5 to 12 fermions held together by a linear potential in one dimension

N identical fermions move in the one-dimensional continuum at zero total momentum, with H = Σpᵢ²/2m + Σv(rᵢⱼ) over all pairs and v(r) = r. Units are ħ = m = 1. They have two spin states. Bound the bottom E of the spectrum when these hold 3 + 2, 3 + 3, 5 + 5 or 6 + 6 particles.

Bounds are rounded outwards (lower ones down, upper ones up), with each boson energy in the summary rounded up. Gaps come from the printed numbers.

Pairs. At zero total momentum H is the sum over pairs of ap² + v with a = 2/N (Hall–Post), so an even pair is above that operator's lowest even level, and an odd pair above its lowest odd one. Even pairs outnumber odd ones by at most Σ(column − row) over the Young diagram whose columns are the spin populations.
Stars. H is also half the sum, over each choice of a central particle, of the others moving independently around it in ap² + v with a = 1/(N − 1) (Lévy-Leblond). They must fill its levels by Pauli's rule. Let Fₙ be the sum of the lowest n, and F′ₙ the same for particles that must vanish at the centre, which see each odd level twice. A spin state with n particles then contributes [(N − n)Fₙ + nF′ₙ₋₁]/2.
Upper bounds come from determinants of oscillator orbitals, the lowest being exp(−r²/2s). With Q quanta, their internal kinetic energy is (Q + (1/2)(N − 1))/2s, and their potential energy is a sum of Talmi integrals Iₖ, the means of v in the densities r²ᵏ exp(−r²/2s). As v is concave in r², any tangent α + λr² lies above it, and that solvable problem bounds E from the same side (envelope theory).

N = 3 + 2. At a = 2/5 the even and odd levels are at least 0.750 and 1.722. The diagram gives −2, so at least 6 of the 10 pairs are odd, and E ≥ 4 × 0.750 + 6 × 1.722 ≥ 13.33. At a = 1/4 the lowest states are at or above 0.641, 1.472, 2.046 and 2.575, so E ≥ F₃ + 1.5 F′₂ + 1.5 F₂ + F′₁ = 1 × 4.159 + 1.5 × 2.944 + 1.5 × 2.113 + 1 × 1.472 ≥ 13.21. The determinant has Q = 4 and ⟨H⟩ = 3/s + (57/16)I₀ + (91/16)I₁ − (33/16)I₂ + (45/16)I₃. At s = 0.55, I₀, I₁, … ≈ 0.59173, 1.1835, 1.5779, 1.8935, so ⟨H⟩ ≈ 5.455 + 10.910 and E ≤ 16.37. The tangent at r = 1.22 has α ≈ 0.6100 and λ ≈ 0.4098, so E ≤ 10α + 6√(10λ) ≤ 18.25.

N = 3 + 3. At a = 1/3 the even and odd levels are at least 0.706 and 1.621. The diagram gives −3, so at least 9 of the 15 pairs are odd, and E ≥ 6 × 0.706 + 9 × 1.621 ≥ 18.82. At a = 1/5 the lowest states are at or above 0.595, 1.367, 1.899 and 2.390, so E ≥ 3 F₃ + 3 F′₂ = 3 × 3.861 + 3 × 2.734 ≥ 19.78. The determinant has Q = 6 and ⟨H⟩ = 4.25/s + (321/64)I₀ + (129/16)I₁ − (81/32)I₂ + (45/16)I₃ + (105/64)I₄. At s = 0.508, I₀, I₁, … ≈ 0.568685, 1.13737, 1.51649, 1.81979, 2.07976, so ⟨H⟩ ≈ 8.3661 + 16.7140 and E ≤ 25.09. The tangent at r = 1.24 has α ≈ 0.6200 and λ ≈ 0.4032, so E ≤ 15α + 8.5√(12λ) ≤ 28.00.

N = 5 + 5. At a = 1/5 the even and odd levels are at least 0.595 and 1.367. The diagram gives −15, so at least 30 of the 45 pairs are odd, and E ≥ 15 × 0.595 + 30 × 1.367 ≥ 49.93. At a = 1/9 the lowest states are at or above 0.489, 1.124, 1.561, 1.965, 2.317 and 2.654, so E ≥ 5 F₅ + 5 F′₄ = 5 × 7.456 + 5 × 6.178 ≥ 68.17. The determinant has Q = 20 and ⟨H⟩ ≈ 12.25/s + 88.279 √s. At s = 0.425, ⟨H⟩ ≈ 28.824 + 57.551 and E ≤ 86.38. The tangent at r = 1.44 has α ≈ 0.7200 and λ ≈ 0.3472, so E ≤ 45α + 24.5√(20λ) ≤ 96.97.

N = 6 + 6. At a = 1/6 the even and odd levels are at least 0.560 and 1.286. The diagram gives −24, so at least 45 of the 66 pairs are odd, and E ≥ 21 × 0.560 + 45 × 1.286 ≥ 69.63. At a = 1/11 the lowest states are at or above 0.458, 1.051, 1.460, 1.838, 2.167, 2.482 and 2.771, so E ≥ 6 F₆ + 6 F′₅ = 6 × 9.456 + 6 × 8.260 ≥ 106.29. The determinant has Q = 30 and ⟨H⟩ ≈ 17.75/s + 140.5 √s. At s = 0.4, ⟨H⟩ ≈ 44.38 + 88.86 and E ≤ 133.24. The tangent at r = 1.51 has α ≈ 0.7550 and λ ≈ 0.3311, so E ≤ 66α + 35.5√(24λ) ≤ 149.91.

Summary. The first bound puts every pair in the even level. The gap is between the best lower bound and the upper one, relative to the trial state's kinetic energy.
N | no Pauli rule | parity | stars | upper bound | gap
3 + 2 | 7.50 | 13.33 | 13.21 | 16.37 | 56% (parity)
3 + 3 | 10.59 | 18.82 | 19.78 | 25.09 | 63% (stars)
5 + 5 | 26.77 | 49.93 | 68.17 | 86.38 | 63% (stars)
6 + 6 | 36.96 | 69.63 | 106.29 | 133.24 | 61% (stars)
Subtracting the energy of a Gaussian state of as many bosons proves that antisymmetry costs at least 13.33 − 7.55 = 5.78 for N = 5, 19.78 − 10.66 = 9.12 for N = 6, 68.17 − 26.96 = 41.21 for N = 10 and 106.29 − 37.20 = 69.09 for N = 12.